From D towards DQG, one inequality at a time: triplet HBC, (4e, 5o)

The model geometry, chosen for the triplet, is linear, with these bond lengths in Å: B–C 1.45; B–H 1.19. H is the Coulomb Hamiltonian of 4 electrons in the 5 natural orbitals of a ³A₂ CASSCF/def2-SVP solution, with 4 inner orbitals (4 a₁) kept full. This finite model is defined by its integrals in double precision, and its lower bounds say nothing about the continuum.

Orbitals (C2v labels; main atomic weights):
1 (a₁): σ on C; C 2s 61%, C 2p 36%
2 (b₁), 3 (b₂): π(B–C); C 2p 56%, B 2p 44%
4 (b₁), 5 (b₂): π*(B–C); B 2p 52%, C 2p 44%

The determinant Φ with occupations |21100⟩ and unpaired spins up lies at −62.8923 hartree. E is H's lowest triplet eigenvalue, in millihartree (mEh) from there, and −E will be called the correlation energy. Starting from the D lower bound, how much does each short violated inequality of type Q or G buy?

Energy bounds are rounded outwards (lower ones down, upper ones up). The gaps and percentages that follow come from the printed numbers.

⟨H⟩ is linear in the one- and two-electron density matrices (the moments), so its minimum under conditions that every state obeys is a lower bound, here certified in interval arithmetic. The minimizing moments are called the optimum. With annihilators a, occupations n = a†a and their total N, ⟨B†B⟩ ≥ 0 for any linear combination B of monomials aa (D), a†a† (Q) or a†a (G). With S_z = S = 1, the sum rules are ⟨X(N↑ − 3)⟩ = ⟨X(N↓ − 1)⟩ = ⟨XS₊⟩ = 0 for X = 1 or a†a.

Full CI (12 ³A₂ functions) gives a state Ψ with the leading weights |21100⟩ 0.960, |20011⟩ 0.014, |02110⟩ 0.0067, |01201⟩ 0.0067, |01120⟩ 0.0059, |01102⟩ 0.0059 and occupations 1.949, 0.992, 0.992, 0.033, 0.033. Ψ proves E ≤ −29.8338 and is numerically exact, so a lower bound's gap to that is its own slack. D gives E ≥ −287.5, a gap of 864% of the correlation energy, and DQG gives E ≥ −30.0220 (0.63%, in 0.05 s). Each step below finds a few monomials that expose a violation in the last optimum, imposes the condition on all their combinations (a small block of its matrix), and minimizes again. Progress is given as a share of the way from D to DQG. Moments are uncertified, and those of the D optimum include the occupations 2.000, 0.929, 0.925, 0.074, 0.073.

Step 1. The optimum violates Q on orbital 1 [σ on C]. For B = a†₁↑a†₁↓, B†B = (1−n₁↑)(1−n₁↓) = 1 − n₁↑ − n₁↓ + n₁↑n₁↓ has the mean 0.026 in Ψ, but −1.000 in that optimum. Then E ≥ −207.2, up by 80.3, and 31% of the way.

Step 2. The optimum violates G on orbitals 1 [σ on C] and 3 [π(B–C)]. For B = a†₁↑a₃↑, B†B = (1−n₁↑)n₃↑ = n₃↑ − n₁↑n₃↑ has the mean 0.025 in Ψ, but −0.533 in that optimum. Then E ≥ −204.8, up by 2.4, and 32% of the way.

Step 3. The optimum violates G on orbitals 1 [σ on C] and 2 [π(B–C)]. For B = a†₂↑a₁↑, B†B = n₁↑(1−n₂↑) = n₁↑ − n₁↑n₂↑ has the mean 0.014 in Ψ, but −0.992 in that optimum. Then E ≥ −164.7, up by 40.1, and 48% of the way.

Step 4. The optimum violates G on orbitals 1 [σ on C] and 3 [π(B–C)]. Take B₁ = a†₃↑a₁↓ and B₂ = a†₁↑a₃↓.
rounded mean of | Ψ | after step 3
B₁†B₁ = n₁↓(1−n₃↑) = n₁↓ − n₁↓n₃↑ | 0.014 | 0.041
B₂†B₂ = (1−n₁↑)n₃↓ = n₃↓ − n₁↑n₃↓ | 0.007 | −0.067
B₁†B₂ = a†₁↓a₃↑a†₁↑a₃↓ = −a†₁↑a†₁↓a₃↓a₃↑ | 0.002 | 0.275
The last column's −0.067 for B₂ is already impossible, and the cross term makes it worse. For B = B₁ − B₂, ⟨B†B⟩ = 0.041 − 0.067 − 2×0.275 = −0.576, against 0.017 in Ψ. Then E ≥ −156.6, up by 8.1, and 51% of the way.

Step 5. The optimum violates G on orbitals 1 [σ on C] and 2 [π(B–C)]. Take B₁ = a†₂↑a₁↓ and B₂ = a†₁↑a₂↓.
rounded mean of | Ψ | after step 4
B₁†B₁ = n₁↓(1−n₂↑) = n₁↓ − n₁↓n₂↑ | 0.014 | 0.088
B₂†B₂ = (1−n₁↑)n₂↓ = n₂↓ − n₁↑n₂↓ | 0.007 | −0.052
B₁†B₂ = a†₁↓a₂↑a†₁↑a₂↓ = −a†₁↑a†₁↓a₂↓a₂↑ | 0.002 | 0.354
The last column's −0.052 for B₂ is already impossible, and the cross term makes it worse. For B = B₁ − B₂, ⟨B†B⟩ = 0.088 − 0.052 − 2×0.354 = −0.672, against 0.017 in Ψ. Then E ≥ −133.9, up by 22.7, and 60% of the way.

Step 6. The optimum violates G on orbitals 1 [σ on C], 2 [π(B–C)] and 4 [π*(B–C)]. Take B₁ = a†₁↓a₄↓ and B₂ = a†₂↑a₁↑.
rounded mean of | Ψ | after step 5
B₁†B₁ = (1−n₁↓)n₄↓ = n₄↓ − n₁↓n₄↓ | 0.006 | 0.050
B₂†B₂ = n₁↑(1−n₂↑) = n₁↑ − n₁↑n₂↑ | 0.014 | 0.000
B₁†B₂ = a†₄↓a₁↓a†₂↑a₁↑ = a†₂↑a†₄↓a₁↓a₁↑ | 0.002 | 0.261
In the last column B₂ has a mean square of about zero, which by Cauchy–Schwarz leaves no room for such a cross term. For B = B₁ − B₂, ⟨B†B⟩ = 0.050 + 0.000 − 2×0.261 = −0.472, against 0.016 in Ψ. Then E ≥ −124.5, up by 9.4, and 63% of the way.

Step 7. The optimum violates Q on orbitals 2, 3 [π(B–C)] and 4 [π*(B–C)]. Take B₁ = a†₃↑a†₄↑ and B₂ = a†₂↑a†₃↑.
rounded mean of | Ψ | after step 6
B₁†B₁ = (1−n₃↑)(1−n₄↑) = 1 − n₃↑ − n₄↑ + n₃↑n₄↑ | 0.000 | 0.072
B₂†B₂ = (1−n₂↑)(1−n₃↑) = 1 − n₂↑ − n₃↑ + n₂↑n₃↑ | 0.014 | 0.036
B₁†B₂ = (1 − n₃↑)a†₂↑a₄↑ | −0.001 | 0.287
For B = B₁ − B₂, the last column gives ⟨B†B⟩ = 0.072 + 0.036 − 2×0.287 = −0.466, against 0.016 in Ψ. Then E ≥ −112.3, up by 12.2, and 68% of the way.

Step 8. The optimum violates G on orbitals 1 [σ on C], 3 [π(B–C)] and 5 [π*(B–C)]. Take B₁ = a†₁↑a₃↑ and B₂ = a†₁↑a₅↑.
rounded mean of | Ψ | after step 7
B₁†B₁ = (1−n₁↑)n₃↑ = n₃↑ − n₁↑n₃↑ | 0.025 | 0.000
B₂†B₂ = (1−n₁↑)n₅↑ = n₅↑ − n₁↑n₅↑ | 0.013 | −0.014
B₁†B₂ = (1 − n₁↑)a†₃↑a₅↑ | 0.002 | 0.262
The last column's −0.014 for B₂ is already impossible, and the cross term makes it worse. For B = B₁ − B₂, ⟨B†B⟩ = 0.000 − 0.014 − 2×0.262 = −0.538, against 0.034 in Ψ. Then E ≥ −96.5, up by 15.8, and 74% of the way.

Step 9. The optimum violates G on orbitals 1 [σ on C], 3 [π(B–C)] and 5 [π*(B–C)]. Take B₁ = a†₁↑a₅↓ and B₂ = a†₃↑a₁↓.
rounded mean of | Ψ | after step 8
B₁†B₁ = (1−n₁↑)n₅↓ = n₅↓ − n₁↑n₅↓ | 0.006 | 0.017
B₂†B₂ = n₁↓(1−n₃↑) = n₁↓ − n₁↓n₃↑ | 0.014 | 0.000
B₁†B₂ = a†₅↓a₁↑a†₃↑a₁↓ = −a†₃↑a†₅↓a₁↓a₁↑ | 0.002 | 0.269
In the last column B₂ has a mean square of about zero, which by Cauchy–Schwarz leaves no room for such a cross term. For B = B₁ − B₂, ⟨B†B⟩ = 0.017 + 0.000 − 2×0.269 = −0.521, against 0.016 in Ψ. Then E ≥ −86.0, up by 10.5, and 78% of the way.

Step 10. The optimum violates G on orbitals 2, 3 [π(B–C)]. Take B₁ = a†₃↑a₂↓ and B₂ = a†₂↑a₃↓.
rounded mean of | Ψ | after step 9
B₁†B₁ = n₂↓(1−n₃↑) = n₂↓ − n₂↓n₃↑ | 0.000 | 0.043
B₂†B₂ = (1−n₂↑)n₃↓ = n₃↓ − n₂↑n₃↓ | 0.000 | 0.021
B₁†B₂ = a†₂↓a₃↑a†₂↑a₃↓ = −a†₂↑a†₂↓a₃↓a₃↑ | 0.000 | 0.120
In the last column the cross term's size exceeds the Cauchy–Schwarz limit √(0.043×0.021) = 0.030. For B = B₁ − B₂, ⟨B†B⟩ = 0.043 + 0.021 − 2×0.120 = −0.176, against 0.000 in Ψ. Then E ≥ −84.1, up by 1.9, and 79% of the way.

Some later steps, taken in the same way:
step | type | the block's lowest eigenvalue | E ≥ | of the way | gap over −E
15 | Q | −0.053 | −74.5 | 83% | 150%
20 | G | −0.036 | −65.8 | 86% | 121%
30 | G | −0.020 | −56.0 | 90% | 88%
40 | G | −0.0099 | −48.6 | 93% | 63%

At step 10, withdrawing the block of step 1, 2, 3, 4, 5, 6, 7, 8, 9 or 10 would cost 0.6, under 0.1, under 0.1, 22.1, 24.9, 15.6, 23.2, 21.0, 10.7 or 1.9 mEh. After step 40, the whole matrices still have an eigenvalue of −0.012 in Q and −0.10 in G.